Ground-state bootstrap of two planar rotors with ferromagnetic coupling

The angles φⱼ have period 2π, and nⱼ = −i ∂/∂φⱼ has no cut-off. H = 0.5n₁² + n₂² + V, with
  V = 4 cos φ₁ + 4 cos φ₂ − 2 cos(φ₁ − φ₂).
Bound the ground energy E₀ on both sides.

Bounds, including derived ones, are rounded outwards (lower ones down, upper ones up). Gaps and growth factors come from the printed numbers.

The ground state is invariant under (φ₁, φ₂) → (−φ₁, −φ₂). For an angle θ, write i[H, θ] = 2κm with [θ, m] = i, and V′ = i[m, V]. The stationarity of m sin tθ is the recursion 2κt⟨m cos tθ m⟩ = ⟨V′ sin tθ⟩ − ½κt³⟨cos tθ⟩. For instance, at t = 1:
  θ = φ₁: κ = 0.5, m = n₁, V′ = −4 sin φ₁ + 2 sin(φ₁ − φ₂)
    ⟨m cos θ m⟩ = −2 − 0.25⟨cos φ₁⟩ + ⟨cos φ₂⟩ + 2⟨cos 2φ₁⟩ − ⟨cos(2φ₁ − φ₂)⟩
  θ = φ₁ − φ₂: κ = 1.5, m = (n₁ − 2n₂)/3, V′ = (−4 sin φ₁ + 8 sin φ₂ + 6 sin(φ₁ − φ₂))/3
    ⟨m cos θ m⟩ = (12 − 16⟨cos φ₁⟩ − 8⟨cos φ₂⟩ − 9⟨cos(φ₁ − φ₂)⟩ + 8⟨cos(2φ₁ − φ₂)⟩ + 16⟨cos(φ₁ − 2φ₂)⟩ − 12⟨cos(2φ₁ − 2φ₂)⟩)/36
  θ = φ₂: κ = 1, m = n₂, V′ = −4 sin φ₂ − 2 sin(φ₁ − φ₂)
    ⟨m cos θ m⟩ = −1 + 0.5⟨cos φ₁⟩ − 0.25⟨cos φ₂⟩ + ⟨cos 2φ₂⟩ − 0.5⟨cos(φ₁ − 2φ₂)⟩

For a real periodic F, H is the local energy ε = (H exp F)/exp F plus a positive form in the operators ∂ⱼ − ∂ⱼF. Take
  F = −1.9 cos φ₁ − 1.3 cos φ₂ + 0.3 cos(φ₁ − φ₂)
  ∂₁F = 1.9 sin φ₁ − 0.3 sin(φ₁ − φ₂)
  ∂₂F = 1.3 sin φ₂ + 0.3 sin(φ₁ − φ₂)
  ε = −1.815 + 3.44 cos φ₁ + 2.985 cos φ₂ + 0.9025 cos 2φ₁ − 1.55 cos(φ₁ − φ₂) + 0.845 cos 2φ₂ − 0.285 cos(2φ₁ − φ₂) − 0.39 cos(φ₁ − 2φ₂) + 0.0675 cos(2φ₁ − 2φ₂)
A sum of squares proves ε ≥ −7.43, so E₀ ≥ −7.43. With more harmonics,
  F = −2.48 cos φ₁ − 1.67 cos φ₂ − 0.14 cos 2φ₁ + 0.37 cos(φ₁ − φ₂) − 0.08 cos 2φ₂ + 0.02 cos(φ₁ − 2φ₂)
  ε = −3.068025 + 3.0371 cos φ₁ + 2.5031 cos φ₂ + 1.2576 cos 2φ₁ + 0.111 cos(φ₁ + φ₂) − 1.3782 cos(φ₁ − φ₂) + 1.09925 cos 2φ₂ + 0.3472 cos 3φ₁ − 0.4588 cos(2φ₁ − φ₂) + 0.0028 cos(φ₁ + 2φ₂) − 0.5279 cos(φ₁ − 2φ₂) + 0.2672 cos 3φ₂ + 0.0196 cos 4φ₁ − 0.0518 cos(3φ₁ − φ₂) + 0.077875 cos(2φ₁ − 2φ₂) − 0.126 cos(φ₁ − 3φ₂) + 0.0128 cos 4φ₂ − 0.0028 cos(3φ₁ − 2φ₂) + 0.0185 cos(2φ₁ − 3φ₂) − 0.0064 cos(φ₁ − 4φ₂) + 0.0009 cos(2φ₁ − 4φ₂)
Now ε ≥ −7.31, so E₀ ≥ −7.31.

At level L, an operator O combines products of up to L of V's exponentials, and of up to L − 1 with one nⱼ. Every state has ⟨O†O⟩ ≥ 0, and the ground state is stationary and has ⟨O†[H, O]⟩ ≥ 0 too. The least and greatest ⟨H⟩ that they allow bound E₀, by exactly checked semidefinite duals. The gap is from the lower bound to the best trial energy, relative to the zero-point energy, E₀ − min V ≈ 2.80.

L | operators | lower, from ⟨O†O⟩ alone | lower | upper | gap | seconds
1 | 9 | −7.39 | −7.37 | none | 0.060 | 0.06
2 | 33 | −7.2094 | −7.2042 | −6.82 | 4.2×10⁻⁴ | 0.3
3 | 75 | −7.20375 | −7.203051 | −7.1940 | 1.3×10⁻⁵ | 4

Trial states give E₀ ≤ −7.170 (a product state) and E₀ ≤ −7.203016 (all |nⱼ| ≤ 15). With constraints left out at level 2:

restriction | lower | distance from the best trial energy grows by
no exponential multiplies an nⱼ | −7.229 | ×22
only multiples of one term's angle | −7.2045 | ×1.3
no product of two exponentials | −7.2113 | ×7.0
no new operator uses φ₁ − φ₂ | −7.2046 | ×1.3
no new operator uses φ₂ | −7.2073 | ×3.6

The constraints bound other means too. The last two columns are uncertified.

mean of | certified at level 2, with ⟨H⟩ ≤ the trial energy | an optimum of ⟨O†O⟩ ≥ 0 at level 1 | product state
cos(φ₁ − φ₂) | [0.78980, 0.79054] | 0.79 | 0.76
cos φ₁ | [−0.89141, −0.89099] | −0.89 | −0.90
cos φ₂ | [−0.84905, −0.84826] | −0.85 | −0.85
n₁² | [1.1121, 1.1144] | 0.99 | 1.13
n₁n₂ | [−0.14748, −0.14649] | −0.13 | 0 within 10⁻⁴
n₂² | [0.7782, 0.7823] | 0.67 | 0.78

O = −sin φ₁ − 0.3 sin φ₂ has zero mean, ⟨O[H, O]⟩ ≤ 0.477 and ⟨O²⟩ ≥ 0.225, so E₁ − E₀ ≤ 2.120 (diagonalization gives 2.062). The harmonic approximation min V + ½Σω, with min V ≈ −10 and ω ≈ 2.21, 3.62, gives −7.085, which is provably too high.